Ground-state bootstrap of an anharmonic well in a magnetic field

A spinless particle of unit mass and charge moves in ℝ², with ħ = 1, in a uniform field B = 3 across the plane. H = ½(p − A)² + V, with A = ½B(−y, x) and
  V = (x² − 1)² + (y − x²/2)².
Bound the ground energy E₀ on both sides.

Bounds, including those on trial energies, are rounded outwards (lower ones down, upper ones up). Widths, growth factors and percentages come from the printed numbers, and keep two significant digits.

Expanded,
  H = 0.5p_x² + 0.5p_y² − 1.5xp_y + 1.5yp_x + 1.25x⁴ − x²y − 0.875x² + 2.125y² + 1.
Means are averaged over the symmetry x → −x with complex conjugation. The equations of motion are
  i[H, x] = p_x + 1.5y
  i[H, y] = p_y − 1.5x
  i[H, p_x] = 1.5p_y − 5x³ + 2xy + 1.75x
  i[H, p_y] = −1.5p_x + x² − 4.25y
and stationarity gives
  O = x: ⟨p_x⟩ + 1.5⟨y⟩ = 0
  O = p_y: −1.5⟨p_x⟩ + ⟨x²⟩ − 4.25⟨y⟩ = 0
  O = xy: ⟨xp_y⟩ + ⟨yp_x⟩ − 1.5⟨x²⟩ + 1.5⟨y²⟩ = 0
  O = xp_x: ⟨p_x²⟩ + 1.5⟨xp_y⟩ + 1.5⟨yp_x⟩ − 5⟨x⁴⟩ + 2⟨x²y⟩ + 1.75⟨x²⟩ = 0
  O = yp_y: ⟨p_y²⟩ − 1.5⟨xp_y⟩ − 1.5⟨yp_x⟩ + ⟨x²y⟩ − 4.25⟨y²⟩ = 0
No operator lowers the ground energy, so ⟨O†[H, O]⟩ ≥ 0:
  O = x − iy: −⟨xp_y⟩ + ⟨yp_x⟩ + 1.5⟨x²⟩ + 1.5⟨y²⟩ + 1 ≥ 0
  O = p_x + ip_y: −1.5⟨p_x²⟩ − 1.5⟨p_y²⟩ + 5⟨x³p_y⟩ + ⟨x²p_x⟩ − 2⟨xyp_y⟩ − 1.75⟨xp_y⟩ − 4.25⟨yp_x⟩ + 7.5⟨x²⟩ − ⟨y⟩ + 1.25 ≥ 0
  O = p_x − ip_y: 1.5⟨p_x²⟩ + 1.5⟨p_y²⟩ − 5⟨x³p_y⟩ − ⟨x²p_x⟩ + 2⟨xyp_y⟩ + 1.75⟨xp_y⟩ + 4.25⟨yp_x⟩ + 7.5⟨x²⟩ − ⟨y⟩ + 1.25 ≥ 0
  O = p_x − ix: −⟨p_x²⟩ + 1.5⟨xp_y⟩ − 1.5⟨yp_x⟩ − 5⟨x⁴⟩ + 2⟨x²y⟩ + 9.25⟨x²⟩ − ⟨y⟩ − 0.375 ≥ 0
  O = p_y − iy: −⟨p_y²⟩ + 1.5⟨xp_y⟩ − 1.5⟨yp_x⟩ + ⟨x²y⟩ − 4.25⟨y²⟩ + 2.625 ≥ 0
Products of x and p are Weyl-ordered.

The lowest Landau level and V ≥ 0 give E₀ ≥ 1.5. With mixed moments, H equals 1.6 + v†Gv, where the positive pivots of G's Gaussian elimination show that it is a sum of squares:
  v = (ip_y, p_x, y, x², ix, 1), G = [0.5, 0.436, 0.994, −0.17, −0.75, 0; 0.436, 0.5, 0.75, 0, −0.713, 0; 0.994, 0.75, 2.125, −0.5, −1.43, 0; −0.17, 0, −0.5, 1.25, 0.182, −1.02; −0.75, −0.713, −1.43, 0.182, 1.165, 0; 0, 0, 0, −1.02, 0, 1.107], pivots ≈ 0.50, 0.12, 0.035, 1.0, 0.011, 0.066
So E₀ ≥ 1.6.

By themselves, squares O†O with O above weight 2 add nothing, since their leading terms can't cancel. They count in the rows that impose both ⟨O†O⟩ ≥ 0 and ⟨O†[H, O]⟩ ≥ 0. The weights are 1 for x and 2 for y and each momentum. The table has the least and greatest ⟨H⟩ that the constraints allow, for all O up to a weight, from exactly checked semidefinite duals. The width between them is relative to E₀ − min V ≈ 2.37.

constraints | free moments | lower | upper | width | seconds
squares only | 11 | 1.68 | none | — | 0.008
both, weight 2 | 5 | 1.68 | 2.52 | 0.35 | 0.02
both, weight 3 | 11 | 2.313 | 2.50 | 0.079 | 0.03
both, weight 4 | 19 | 2.3685 | 2.397 | 0.012 | 0.1
both, weight 5 | 34 | 2.369805 | 2.3730 | 0.0013 | 0.4
both, weight 6 | 46 | 2.36987866 | 2.36987926 | 2.5×10⁻⁷ | 2

A trial state with 46 oscillator states a mode gives E₀ ≤ 2.36987895. With constraints left out at weight 4, each bound's distance from the opposite end of the best interval, [2.36987866, 2.36987895], grows by the factor in brackets:

restriction | lower | upper
momenta appear in no product | 2.20 (×120) | 2.52 (×5.5)
no product of two momenta | 2.354 (×12) | 2.425 (×2.0)
no O above weight 2 mixes variables | 2.317 (×38) | 2.441 (×2.6)
⟨O†[H, O]⟩ ≥ 0 only to weight 3, stationarity kept | 2.313 (×41) | 2.50 (×4.8)
⟨O†O⟩ only to weight 3 | 2.353 (×12) | 2.423 (×2.0)

With ⟨H⟩ at most the trial state's energy, the constraints bound other means, beside uncertified values.

mean of | certified at weight 4 | an optimum with squares only
L = xp_y − yp_x | [0.398, 0.445] | 1.29
x² + y² | [0.794, 0.820] | 1.44
y | [0.2525, 0.2614] | 0.51
x² − y² | [0.215, 0.227] | 0.59
(x² + y²)² | [1.226, 1.285] | not fixed

The trial states (x + iy)ᵐ exp(−(x² + y²)/4v) have energies
  m = 0: 0.25/v + 1 + 1.25v + 3.75v² ≤ 2.537 at v = 0.27
  m = 1: 0.5/v − 0.5 + 2.5v + 11.25v² ≤ 2.829 at v = 0.25
At B = 0, weight 4 and a trial state put the ground energy in [1.63862, 1.63880], so the diamagnetic shift is in [0.731078, 0.731259]. Keeping the zero-field state adds B²⟨x² + y²⟩/8 ≈ 1.116, which is 53% above the shift's upper bound. In other fields, at weight 4:

B | E₀ | ⟨xp_y − yp_x⟩
1.5 | [1.8550, 1.8582] | [0.1369, 0.1451]
4.5 | [2.986, 3.026] | [0.80, 1.47]
6 | [3.629, 3.699] | [1.3, 2.4]